A one-dimensional complex A₂B with contact forces

The real line holds two bosons A of mass 1 and charge −1 and one particle B of mass 3 and charge 1. H = Σpᵢ²/2mᵢ + Σgᵢⱼδ(xᵢ − xⱼ) over three pairs (ħ = 1), with the charges' products g(AA) = 1 and g(AB) = −1. Is A₂B stable, and where is the bottom E of its spectrum?

Decimal bounds, including those on the margin of stability, are rounded outwards (lower ones down, upper ones up). Percentages come from the printed bounds.

A pair of reduced mass μ has the cusp exp(−κ|x|), with κ = −μg: κ(AA) = −1 × 1/2 = −1/2 and κ(AB) = 1 × 3/4 = 3/4. So AB is bound at −½ × 3/4 × 1 = −3/8.

Hall–Post: the internal kinetic energy is the sum of the pairs' relative ones with weights (mᵢ + mⱼ)/5, and each weight divides that pair's energy. Dropping the AA repulsion leaves E ≥ −2 × (3/8)/(4/5) = −15/16 = −0.9375.

Barta: E is at least the least Hψ/ψ of any positive ψ. The product ψ of the three cusps cancels every δ, and decays in each gap at the rate a = Σκ of the pairs spanning it. With vᵢ = −∂ᵢ ln ψ/mᵢ, the two orderings up to reflection have
ordering | a | v | Hψ/ψ = −Σ½mv² | probability
AAB | 1/4, 3/2 | −1/4, −5/4, 1/2 | −1/32 − 25/32 − 3/8 = −19/16 | 1/4
ABA | 1/4, 1/4 | −1/4, 0, 1/4 | −1/32 − 1/32 = −1/16 | 3/4
The least value, in AAB, proves E ≥ −19/16 = −1.1875. The probabilities go as 1/Πa, halved for ABA with no separate mirror image, and averaging gives E ≤ −11/32 ≤ −0.3437.

The v need not be a gradient. Squaring ∂ᵢ + mᵢvᵢ proves E ≥ −max Σ½mv² whenever the separation speeds of two neighbours, before and after their exchange, add up to at least −2g: −2 for AA and 2 for AB. The optimum rounds to this, with v reversed and negated in mirror images.
ordering | v | Σ½mv²
AAB | 0, −0.93, 0.31 | 0.5766
ABA | −0.76, 0, 0.76 | 0.5776
In AAB, for instance, AA has 2 × (−0.93) = −1.86 and AB has 1.24 + 0.76 = 2 with ABA. Hence E ≥ −0.5776.

For an upper bound, let the rate in a gap depend freely on the two groups that it separates: a = 0.48 for A–AB and 1.3 for B–A₂.
ordering | probability | v | Σ½mv² | contacts Σga
AAB | 0.4248 | −0.48, −0.82, 13/30 | 0.7331 | 0.48 − 1.3 = −0.82
ABA | 0.5752 | −0.48, 0, 0.48 | 0.2304 | −0.48 − 0.48 = −0.96
The unrounded entries give E ≤ −0.4566, and sums of 3, 8 and 24 such functions, with identical particles told apart and then symmetrized, give −0.4814, −0.4874 and −0.4881 (0.66 s).

Against E ≤ −0.4881, relative gaps are 92% for Hall–Post, 143% for Barta and 18% for the unrounded v, whose bound is −0.5770 (6 ms). Dropping the AA repulsion lowers that to −0.763. Uncertified, the optimum's multipliers (and the trial state) give probability 0.380 (0.518) to ABA and 0.620 (0.482) to AAB, while ⟨δ⟩ is under 0.01 (0.16) for AA and 0.58 (0.57) for AB.

Thresholds are −3/8 for A + AB and 0 for B + A₂. So A₂B is stable, by at least 0.1131 and at most 0.2020, against A + AB.